Magnetization steps of spins 1/2 on a ring of 19 with third-neighbour bonds

All 19 sites have spin s = 1/2. H = Σ J Sᵢ·Sⱼ over 38 bonds:
J = 4 on 1–4, 1–17, 2–5, 2–18, 3–6, 3–19, 4–7, 5–8, 6–9, 7–10, 8–11, 9–12, 10–13, 11–14, 12–15, 13–16, 14–17, 15–18, 16–19
J = 1 on the path 1–2–…–19, 1–19
Bound the lowest energy E(S) of each total spin. With M the total Sᶻ, which M are provably the ground state's in H − hM?

Bounds on E(S) are rounded outwards (lower ones down, upper ones up), and the largest ε is rounded up. Gaps, steps and percentages come from the printed numbers.

The polarized state has E(19/2) = 19×0.25 + 19×1 = 23.75. A magnon Σ uᵢS⁻ᵢ lowers this by ε if εuᵢ = Σⱼ J sⱼ(uᵢ − uⱼ). Here Σⱼ J sⱼ is 5 on every site. The largest ε is just under 9.5043 (2-fold). Magnons are bosons whose hard cores and SᶻSᶻ repulsion (J > 0) only raise the energy, so E(19/2 − k) ≥ 23.75 − 9.5043k, and ε is the saturation field.

For S = 5/2, split H − 8M into solvable pieces and their symmetry images, whose minima add up to a lower bound. S(A) sums the spins on the sites A, and a ⊗ b → c gives the sizes of two spins and of their sum. M′ is a piece's own M:
  3 S₁·S₄ − 3M′ is least at 1/2 ⊗ 1/2 → 0: 3×(−0.75) − 3×0 = −2.25 [19 images]
  0.5 S(1,3)·S(4,19) − 0.5M′ is least at 1 ⊗ 1 → 0: 0.5×(−2) − 0.5×0 = −1 [19 images]
Bonds in several pieces get their full J: 2×0.5 = 1 on 1–2; 3 + 2×0.5 = 4 on 1–4 (and bonds equivalent by symmetry). The pieces' fields total 2×3 + 4×0.5 = 8 on every site. The sum is −19×2.25 − 19×1 = −61.75, so at M = S, E(S) ≥ −61.75 + 8S.

A moment bound minimizes ⟨H⟩ requiring only ⟨O†O⟩ ≥ 0 for spin polynomials O of a given degree (at degree 3, scalars and vectors on connected sites), and that S² acts as S(S+1) in the moments used. From degree 2 it also uses two facts about a sector's lowest state: ⟨[H, Sᵢ·Sⱼ×Sₖ]⟩ = 0, and ⟨[O, [H, O]]⟩ ≥ 0 for O = Σ c Sᵢ·Sⱼ. At S = 5/2 the sizes are 9 (<0.1 s), 369 (1 s) and 1962 (10 s) moments. Certified bounds on E(S), with the pieces retuned for each S:
S | multiplets | magnons ≥ | pieces ≥ | degree 1 ≥ | degree 2 ≥ | degree 3 ≥ | trial ≤
17/2 | 18 | 14.245 | 13.750 | −23.793 | 14.209 | 14.245 | 14.246
15/2 | 152 | 4.741 | 3.750 | −32.297 | 4.356 | 4.896 | 5.281
13/2 | 798 | −4.763 | −6.250 | −39.800 | −4.644 | −3.859 | −3.049
11/2 | 2907 | −14.268 | −16.250 | −46.303 | −12.879 | −11.941 | −10.676
9/2 | 7752 | −23.772 | −25.375 | −51.806 | −20.151 | −19.185 | −17.481
7/2 | 15,504 | −33.276 | −33.750 | −56.308 | −26.213 | −25.304 | −23.273
5/2 | 23,256 | −42.781 | −41.750 | −59.809 | −30.672 | −29.844 | −28.005
3/2 | 25,194 | −52.285 | −42.750 | −62.310 | −33.544 | −32.797 | −32.079
1/2 | 16,796 | −61.789 | −42.750 | −63.811 | −34.806 | −34.066 | −33.426

Relative to the spectrum's width, about 23.75 + 33.426 = 57.176, the worst gaps to the trial energies are 50% for magnons (at S = 1/2), 24% for pieces (at S = 5/2), 67% for degree 1 (at S = 17/2), 5.1% for degree 2 (at S = 7/2) and 3.6% for degree 3 (at S = 7/2).

M = S is lowest wherever its trial energy − hS is below the lower bound − hS′ of every other spin S′. That proves these steps below saturation:
  M = 1/2 between h = 0 and −32.797 + 33.426 = 0.629
  M = 3/2 between h = −32.079 + 34.066 = 1.987 and −29.844 + 32.079 = 2.235
  M = 17/2 between h = 14.246 − 4.896 = 9.35 and 23.75 − 14.246 = 9.504
The widest of these, at 1/19 of the full M, spans 6.6% of the saturation field. The table leaves M = 5/2, 7/2, 9/2, 11/2, 13/2 and 15/2 undecided.